Onsager's bound for 42 ions in a round harmonic trap

42 classical point ions move in three dimensions: 25 of kind A (charge q = 2, stiffness s = 1), 2 of kind B (charge q = 3, stiffness s = 6) and 15 of kind C (charge q = 1, stiffness s = 8). A pair at distance r has the energy qq′/r, and the trap gives each particle qsρ²/2, where ρ is its distance from the centre. Enclose the lowest energy E₀.

Bounds are rounded outwards (lower ones down, upper ones up). Percentage gaps come from the printed bounds.

Onsager's idea is to smear each charge over a ball of radius a. By Newton's theorem that can only lower the repulsions, and it adds the self-energy 3q²/(5a). The result is a charged fluid, whose energy is convex in its density, so it can't lie below the fluid's equilibrium.

The fluid. A layer that encloses the charge y balances at ρ³ = y/s, and adds (3/2)(sy²)^(1/3) per unit charge, whose integral is 0.9(sy⁵)^(1/3). Stiffer kinds lie inside, with empty gaps between them.
kind | y | ρ | energy
C | 0 to 15 | 0 to 1.233 | 164.219
B | 15 to 21 | 1.357 to 1.518 | 112.208
A | 21 to 71 | 2.759 to 4.141 | 951.793
The total is 1228.220.

Smearing also raises a particle's trap energy by (3/10)qsa². The two costs are least at a³ = q/s, when the ball has the fluid's density, and then total 0.9q²/a. The table uses the unrounded a.
kind | a | cost each | cost in all
A | 1.2599 | 2.85732 | 71.433
B | 0.7937 | 10.20536 | 20.411
C | 0.5 | 1.8 | 27.000
Subtracting 118.844 gives E₀ ≥ 1109.37.

The best of 300 numerical descents gives 1109.37 ≤ E₀ ≤ 1118.11. Its particles lie at these ρ:
kind | fluid | crystal | 2a | median distance to the nearest particle of any kind
A | 2.76–4.14 | 25 at 3.42–3.46 | 2.52 | 2.39
B | 1.36–1.52 | 2 at 1.10 | 1.59 | 1.10
C | 0.00–1.23 | 1 at 0.001, 14 at 1.00 | 1.00 | 0.80

Overlapping balls account for 1.1% of the gap (uncertified, from unrounded values): 36 AA pairs within 2.52, the closest at 2.32 (under 0.1%); 16 BC pairs within 1.29, the closest at 1.10 (0.2%) and 28 CC pairs within 1.00, the closest at 0.80 (0.9%). The rest is the smeared crystal's energy above the fluid's. Relative to the correlation energy, 110.1, by which the crystal undercuts the 1228.220 of the fluid, the gap is 7.9%. Other shapes, each at its best size, do no better:
smearing | lower bound | gap
hollow spheres | 1103.4 | 13%
Gaussian clouds | 1105.3 | 12%
balls of one radius, 0.864 | 1089.7 | 26%

By the virial theorem the trap holds a third of E₀, so in any ground state its energy is between 369.79 and 372.71.